Testing a local energy with a kink for a linear-plus-quartic potential on the line

(a) A particle on the line has H = −d²/dx² + V with V = 9x⁴ − |x| (ħ²/2m = 1). E₀ is its lowest energy. It is claimed that ξ = exp(2|x| − 27x²/10) has Hξ/ξ ≥ C = 7/5 for x ≠ 0, and hence that E₀ ≥ C. Check the argument and its conclusion.
(b) As in (a), with V = 9x⁴ − 9|x|, ξ = exp(2|x| − 7x²/4) and C = −43/50.

Bounds are rounded outwards (lower ones down, upper ones up). Gaps and percentages come from the rounded numbers as printed.

(a) The ground state has no node, so work among even states. By symmetry all formulas are written for x > 0.

With W = −ξ′/ξ = 27x/5 − 2 and U = V + W′ − W²,
  W′ = 27/5 and W² = 729x²/25 − 108x/5 + 4
  U = 9x⁴ − 729x²/25 + 103x/5 + 7/5
  U − 7/5 = 9x⁴ − 729x²/25 + 103x/5 = 9x²(x − 1)² + 18x(x − 53/50)² + 469x/1250 ≥ 0
so the premise is right. But W jumps from 2 to −2 at the origin, which adds −4δ(x) to U. The argument proves only H + 4δ(x) ≥ 7/5.

For real W(x), integrating ‖ψ′ + Wψ‖² by parts gives H = A†A + U, with A = d/dx + W and U = V + W′ − W² (W(0) = 0 leaves no boundary term). As A†A ≥ 0, E₀ ≥ inf U, and a number lies under U if the difference can be written with no negative term. With W = bx² + ax, U = (9 − b²)x⁴ − 2abx³ − a²x² + (2b − 1)x + a, and inf U is largest near a = 1.65 and b = 1.37. For W = 4x²/3 + 5x/3,
  W′ = 8x/3 + 5/3 and W² = 16x⁴/9 + 40x³/9 + 25x²/9
  U = 65x⁴/9 − 40x³/9 − 25x²/9 + 5x/3 + 5/3
  U − 13/8 = 65x⁴/9 − 40x³/9 − 25x²/9 + 5x/3 + 1/24 = (x − 5/8)²(65x²/9 + 55x/12 + 19/192) + x²/32 + 37/12288 ≥ 0
so E₀ ≥ 13/8 > 1.62. That exceeds C, so the conclusion happens to be true.

Upper bound. The mean energy of any trial state is at least E₀. The state ψ = e^(−a²x²/2) has ⟨xⁿ⁺²⟩/⟨xⁿ⟩ = (n + 1)/(2a²) and ⟨x⟩ = 1/(√π·a), and kinetic energy a²/2. So ⟨H⟩ = a²/2 + 27/(4a⁴) − 1/(√π·a), which has a minimum near a = 1.70, and a = 5/3 gives E₀ ≤ 25/18 + 2187/2500 − 3/(5√π) < 1.93.

So 1.62 ≤ E₀ ≤ 1.93, a gap of 15% of the zero-point energy (2.09). Numerically (uncertified) E₀ ≈ 1.863. On the same scale the lower bound misses it by 12%, and the upper by 3.2%. C = 1.4 lies below the numerical E₀ by 22% of that scale.

(b) With W = −ξ′/ξ = 7x/2 − 2 and U = V + W′ − W²,
  W′ = 7/2 and W² = 49x²/4 − 14x + 4
  U = 9x⁴ − 49x²/4 + 5x − 1/2
  U + 43/50 = 9x⁴ − 49x²/4 + 5x + 9/25 = x(x − 7/10)²(9x + 63/5) + (49/50)(x − 3/5)² + x/500 + 9/1250 ≥ 0
so the premise is right. But W jumps from 2 to −2 at the origin, which adds −4δ(x) to U. The argument proves only H + 4δ(x) ≥ −43/50.

The state ψ = e^(−a²x²/2) has ⟨xⁿ⁺²⟩/⟨xⁿ⟩ = (n + 1)/(2a²) and ⟨x⟩ = 1/(√π·a), and kinetic energy a²/2. So ⟨H⟩ = a²/2 + 27/(4a⁴) − 9/(√π·a), which has a minimum near a = 1.48, and a = 3/2 gives E₀ ≤ 9/8 + 4/3 − 6/√π = 59/24 − 6/√π < −0.926. That is less than C, so the conclusion is false.

A valid lower bound. With W = bx² + ax, U = (9 − b²)x⁴ − 2abx³ − a²x² + (2b − 9)x + a, and inf U is largest near a = −0.490 and b = 3.00. For W = 3x² − x/2,
  W′ = 6x − 1/2 and W² = 9x⁴ − 3x³ + x²/4
  U = 3x³ − x²/4 − 3x − 1/2
  U + 7/4 = 3x³ − x²/4 − 3x + 5/4 = (x − 3/5)²(3x + 259/80) + (9/80)(x − 13/15)² ≥ 0
so E₀ ≥ −7/4 = −1.75.

So −1.750 ≤ E₀ ≤ −0.926, a gap of 28% of the zero-point energy (2.99). Numerically (uncertified) E₀ ≈ −1.2642. On the same scale the lower bound misses it by 16%, and the upper by 11%. C = −0.86 lies above the numerical E₀ by 14% of that scale.